Finite-size gap criteria for a 4-state chain with a matrix-product ground state

On an infinite chain with the states |0⟩, |1⟩, |2⟩, |3⟩, Ω has amplitudes ⋯A(s₁)A(s₂)⋯, where
A(0) = [[2,1], [1,−1]]
A(1) = [[2,−1], [−1,2]]
A(2) = [[1,−1], [0,−1]]
A(3) = [[2,−1], [1,1]]
In H = Σhᵢ, each h projects 2 adjacent sites on the kernel of their density matrix in Ω. Bound the bulk gap Δ.

All bounds are rounded outwards (lower ones down, upper ones up). The percentage width comes from the printed bounds, as does the percentage after “at least”, which is rounded down.

The entries of A(s₁)A(s₂) give the 2-site states that occur in Ω:
(1,1): 5|00⟩ + 3|01⟩ + 2|02⟩ + 5|03⟩ + 3|10⟩ + 5|11⟩ + 2|12⟩ + 3|13⟩ + |20⟩ + 3|21⟩ + |22⟩ + |23⟩ + 3|30⟩ + 5|31⟩ + 2|32⟩ + 3|33⟩
(1,2): |00⟩ − 3|02⟩ − |03⟩ + 3|10⟩ − 4|11⟩ − |12⟩ − 3|13⟩ + 2|20⟩ − 3|21⟩ − 2|23⟩ + 3|30⟩ − 4|31⟩ − |32⟩ − 3|33⟩
(2,1): |00⟩ + 3|01⟩ + |02⟩ + |03⟩ − 4|11⟩ − |12⟩ − |20⟩ + |21⟩ − |23⟩ + 3|30⟩ + |31⟩ + |32⟩ + 3|33⟩
(2,2): 2|00⟩ − 3|01⟩ − 2|03⟩ − 3|10⟩ + 5|11⟩ − |12⟩ + 3|13⟩ + |20⟩ − 2|21⟩ + |22⟩ − |23⟩ + |31⟩ − 2|32⟩
They span 4 of 16 dimensions. Products of length 1 span all 2×2 matrices and 2 sites have exactly 4 zero-energy states. So on any longer stretch those differ only by their end indices, and Ω is the infinite chain's only one. The range of h is the orthogonal complement, spanned by these vectors:
|13⟩ − |31⟩ + |32⟩
|01⟩ − |03⟩ + |31⟩ − |33⟩
|00⟩ + |02⟩ − |03⟩ − |13⟩ + |23⟩
|00⟩ + |02⟩ − |13⟩ − |23⟩ − |30⟩
|00⟩ − |10⟩ + |12⟩ − |13⟩ − |22⟩
|01⟩ + |03⟩ − |10⟩ − |32⟩ − |33⟩
|01⟩ − |12⟩ + |20⟩ + |22⟩ − |30⟩
|02⟩ − |12⟩ + |22⟩ + |32⟩ − |33⟩
|00⟩ − |02⟩ − |03⟩ − |20⟩ + |23⟩ + |32⟩
|01⟩ + |11⟩ − |20⟩ − |22⟩ − |23⟩ − |31⟩
|10⟩ − |12⟩ + |13⟩ − |20⟩ − |21⟩ − |22⟩ + |23⟩
|00⟩ − |01⟩ − |12⟩ + 2|21⟩ − |22⟩ − |31⟩

H² is H plus anticommutators, and only those of overlapping terms can be negative. Projectors obey {h₁,h₂} ≥ −c(h₁ + h₂), where c² is the largest eigenvalue x < 1 of h₁h₂. Its distinct blocks with such an x above 0:
On the 64 states connected to |000⟩ h₁ and h₂ have ranks 48 and 48; x = 0.349
So c ≤ 0.591: H² ≥ (1 − 2c)H has coefficient −0.182 and fails.

Finite-size criteria. Let εₘ be the least nonzero level of m consecutive terms. Here ε₄ ≥ 0.1918, so for weights wⱼ the translates of (Σwⱼhⱼ)² sum to at least ε₄(Σwⱼ)²H/4, by Cauchy–Schwarz. That sum counts the products of terms n apart with weight qₙ = Σwⱼwⱼ₊ₙ. Compared with q₁H², it lacks only products of commuting terms, which are ≥ 0, and h² = h bounds its excess.
Knabe's flat weights: w = (1, 1, 1, 1), q = (4, 3, 2, 1), so 3H² + H ≥ (4²/4)·0.1918H, which is empty unless ε₄ > 1/4.
Gosset and Mozgunov's j(m + 1 − j): w = (2, 3, 3, 2), q = (26, 21, 12, 4), so 21H² + 5H ≥ (10²/4)·0.1918H, which is empty unless ε₄ > 1/5.

The transfer map E(X) = ΣA(s)XA(s)ᵀ is [[13,−3,−3,4], [2,3,1,−3], [2,1,3,−3], [3,−2,−2,7]] on X₁₁,X₁₂,X₂₁,X₂₂. From (x − 2)(x − 14)(x² − 10x + 19) = 0 its top eigenvalue is λ = 14, with left eigenvector L = [[2,−1], [−1,2]] and right R = [[58,5], [5,22]]. The next in modulus is 7.45, so the correlation length is 1.59.

One site has density matrix [[170,60,58,72], [60,330,81,162], [58,81,50,48], [72,162,48,150]]/700. A single mode Σₓe^(ikx)(Oₓ − ⟨O⟩)Ω is orthogonal to Ω, so Δ is at most its energy f/S, where f and S are the Fourier sums over all x of ⟨O₀†HOₓ⟩ and of the connected Cₓ = ⟨O₀†Oₓ⟩. Cₓ and S come from unrounded values. The 9 best distinct bounds from the |s⟩⟨t|, with k the best multiple of π/2 or π/3 for each O:
O | ⟨O⟩ | C₀, C₁, C₂ | f | k | S | Δ ≤
|0⟩⟨0| | 17/70 | 901/4900, 36/1225, 114/8575 | 0.2298 − 0.004960 cos k | 0 | 0.2972 | 0.757
|0⟩⟨1| | 3/35 | 0.464, 9/280, 0.0335 | 0.504 − 0.125 cos k | 0 | 0.684 | 0.555
|0⟩⟨2| | 29/350 | 0.0646, −0.00819, −0.000255 | 0.0714 − 0.0313 cos k | 0 | 0.0500 | 0.802
|0⟩⟨3| | 18/175 | 0.204, 0.0280, 0.0149 | 0.2183 − 0.01863 cos k | 0 | 0.3235 | 0.618
|1⟩⟨0| | 3/35 | 577/2450, 9/280, 0.0335 | 0.293 − 0.0286 cos k | 0 | 0.455 | 0.582
|1⟩⟨1| | 33/70 | 0.249, 12/175, 228/8575 | 0.300 + 0.0286 cos k | 0 | 0.491 | 0.670
|1⟩⟨2| | 81/700 | 0.0580, 0.0102, 0.00297 | 0.0672 + 0.00537 cos k | 0 | 0.0883 | 0.822
|3⟩⟨0| | 18/175 | 0.232, 0.0280, 0.0149 | 0.2973 − 0.02618 cos k | 0 | 0.3521 | 0.771
|3⟩⟨2| | 12/175 | 0.0667, 0.00295, −0.00105 | 0.0910 − 0.0197 cos k | 0 | 0.0656 | 1.09
Optimizing a plane wave of one tensor B that replaces the A's on 1, 2, 3, 4 sites (12, 48, 192, 768 parameters, 5 s) gives Δ ≤ 0.1119, 0.1117, 0.1117, 0.1117 at k = 0.

The lower bounds from each length follow, but no length makes a finite-size criterion positive. A semidefinite program also finds a γ for which H² − γH splits into positive m-term pieces and positive distant products, so Δ ≥ γ.
m | largest matrix | εₘ ≥ | unknowns in the program | γ | seconds
2 | 64 | 0.4096 | 78 | 0.1036 | 0.07
3 | 256 | 0.2538 | 1830 | 0.1091 | 5
4 | 1024 | 0.1918 | – | not run | 1

So 0.1091 ≤ Δ ≤ 0.1117, a width of 2.3% of the upper bound. The level ε₄ exceeds Δ by at least 71%.

Multiplying A(3) by t and rebuilding h gives these brackets, from γ on 3 terms and B on 3 sites:
t | correlation length | Δ
1/3 | 1.86 | 0.0518 to 0.0554
1/2 | 1.86 | 0.0636 to 0.0660
1 | 1.59 | 0.109 to 0.112
2 | 1.78 | 0.0559 to 0.0978
3 | 3.30 | 0 to 0.0285